Temple's bound for H₈⁷⁺ as a piece of the honeycomb lattice

Nuclei 1–8, each of charge 1, are fixed in the xy plane at (0,1), (1,2), (3,2), (4,1), (6,1), (7,0), (9,0) and (10,1), with x in units of 0.5 and y in units of 0.5√3. An electron in ℝ³, at distances r₁, …, r₈ from them, has H = −½Δ − 1/r₁ − … − 1/r₈ in atomic units. We enclose its ground energy E from a trial function's mean ⟨H⟩ and variance σ².

Bounds are rounded outwards (lower ones down, upper ones up), and gaps come from the printed numbers. Each basis's ⟨H⟩ and Eckart's numerator are rounded up, and ρ and Eckart's denominator down.

The point group C₂h makes the sites within {1,8}, {2,7}, {3,6} and {4,5} equivalent. The distances, which the sums use unrounded, are
site | to 1 | to 2 | to 3 | to 4 | to 5 | to 6 | to 7 | to 8 | others' charge/distance, summed | ⟨H⟩ in its 1s orbital
1 | 0 | 1 | 1.73 | 2 | 3 | 3.61 | 4.58 | 5 | 3.11 | −3.25
2 | 1 | 0 | 1 | 1.73 | 2.65 | 3.46 | 4.36 | 4.58 | 3.69 | −3.59
3 | 1.73 | 1 | 0 | 1 | 1.73 | 2.65 | 3.46 | 3.61 | 4.10 | −3.95
4 | 2 | 1.73 | 1 | 0 | 1 | 1.73 | 2.65 | 3 | 4.37 | −4.19

The ground state has no node, so the group leaves it unchanged, and all trial functions below are invariant too. If ρ is at most the next level of that symmetry, then ⟨(H−E)(H−ρ)⟩ ≥ 0, so E ≥ ⟨H⟩ − σ²/(ρ − ⟨H⟩) once ⟨H⟩ < ρ. Birman–Schwinger with N Sturmian shells on each of the 8 sites and a bounded tail certifies these floors under the first three such levels:
N | lowest | second | third | time
2 | −6.45 | −6.05 | −5.58 | 20 ms
4 | −5.05 | −4.24 | −3.46 | 20 ms
6 | −4.87 | −3.86 | −3.03 | 80 ms
8 | −4.84 | −3.77 | −2.94 | 0.2 s
12 | −4.830 | −3.733 | −2.897 | 2.9 s
So take ρ = −3.74.

As a first trial function u, add up
−e^(−0.3rᵢ²) + e^(−2.5rᵢ²) for i = 1,8;
e^(−0.3rᵢ²) + 3e^(−2.5rᵢ²) for i = 2,7;
−e^(−0.3rᵢ²) + 6e^(−2.5rᵢ²) for i = 3,6;
3e^(−0.3rᵢ²) + 10e^(−2.5rᵢ²) for i = 4,5.
With T = −½Δ and V = T − H, normalized u has ⟨T⟩ = 1.158, ⟨V⟩ = 5.862, ‖Tu‖² = 4.28, 2⟨Tu,Vu⟩ = 18.35 and ⟨V²⟩ = 37.78. So ⟨H⟩ is in [−4.705, −4.704] and σ² = ‖Hu‖² − ⟨H⟩² ≈ 4.28 − 18.35 + 37.78 − 22.13, from unrounded integrals, is at most 1.58, which gives E ≥ −4.705 − 1.58/0.964 ≥ −6.35.

Now give each site Gaussians with exponents 0.06×2.5ʲ, j = 0–31 for s, 1–10 for p, 1–6 for d and 2–4 for f, and keep their combinations of that symmetry; the interval integrals take 21 s. Temple uses the Ritz vector, and Lehmann's bound is Temple's maximized over the basis, which grows in j or in angular momentum, whichever gives the smaller σ². The split is the percentage of σ² within 0.08 of a site, from 0.08 to 0.8, and beyond 0.8 (uncertified).
basis | size | ⟨H⟩ | σ² ≤ | split | Temple | Lehmann | its gap/(−E)
s, j≤3 | 16 | −4.747 | 1.28 | 39/52/9 | −6.02 | −5.90 | 24%
s, j≤6 | 28 | −4.813 | 0.575 | 78/20/2 | −5.35 | −5.31 | 10%
s, j≤10 | 44 | −4.814 | 0.164 | 56/36/8 | −4.97 | −4.96 | 3.0%
s, j≤15 | 64 | −4.8143 | 0.0828 | 13/71/16 | −4.892 | −4.886 | 1.5%
sp, j≤15 | 144 | −4.8253 | 0.0151 | 64/24/12 | −4.840 | −4.839 | 0.28%
sp, j≤20 | 164 | −4.82539 | 0.00640 | 16/56/28 | −4.8313 | −4.8308 | 0.11%
spd, j≤20 | 236 | −4.82584 | 0.00121 | 81/13/6 | −4.8270 | −4.8269 | 0.022%
spd, j≤25 | 256 | −4.825842 | 0.000336 | 32/45/23 | −4.82616 | −4.82611 | 0.0056%
spdf, j≤25 | 304 | −4.825848 | 0.000204 | 51/40/9 | −4.82604 | −4.82602 | 0.0036%
spdf, j≤31 | 328 | −4.8258488 | 0.000113 | 11/73/16 | −4.825953 | −4.825936 | 0.0018%
In the last row Temple's bound is 0.000113/1.09 ≈ 0.00010 under ⟨H⟩, and beats the Sturmian floor −4.830.

Raising the top exponent from 5.5×10⁶ to 5.3×10⁸ divides σ² by 3.6 and lifts Temple's bound by 0.00084, while the unrounded ⟨H⟩ moves by less than 10⁻⁹. A missing cusp costs variance in proportion to (charge × ψ)² at the site. The best ψ has |ψ| = 0.094 at {1,8}, |ψ| = 0.20 at {2,7}, |ψ| = 0.42 at {3,6} and |ψ| = 0.64 at {4,5}, which, counting every site, predicts shares of 1%, 6%, 28% and 65%; within 0.08 of the sites, the row spd, j≤20 has 2%, 6%, 28% and 64% (rounded to total 100%).

Leaving out some of the 328 functions moves the two unrounded bounds as follows:
left out | ⟨H⟩ rises by | Lehmann falls by
j>10 | 6.1×10⁻⁶ | 0.083
exponents up to 0.15 | 1.9×10⁻⁶ | 1.3×10⁻⁵
p | 0.00018 | 0.0042
d | 8.5×10⁻⁵ | 0.0017
f | 6.3×10⁻⁶ | 8.8×10⁻⁵
those on {1,8} | 0.00046 | 0.0010
those on {2,7} | 0.0018 | 0.0025
those on {3,6} | 0.0077 | 0.064
those on {4,5} | 0.026 | 0.045

The second level's floor from N = 2, −6.05, is under E itself and can't serve as ρ. With ρ = −4.24 from N = 4, Temple's last gap would be 0.00019 in place of 0.00010. Ignoring symmetry, ρ couldn't exceed the first excited level, about −4.324 (uncertified), which would widen the gap at least 2.1-fold. Lehmann's method with two levels under ρ = −2.9 gives E ≥ −4.825898. Its floor for the second level of this symmetry, with the second Ritz value, puts that level in [−3.724538, −3.724453], which is [1.10131, 1.10145] above E. By Eckart's inequality, at most (⟨H⟩ − E)/(ρ − E) ≤ 5.0×10⁻⁵/1.08 ≤ 4.7×10⁻⁵ of the last Ritz vector's squared norm lies outside the true state. Altogether −4.825898 ≤ E ≤ −4.8258488.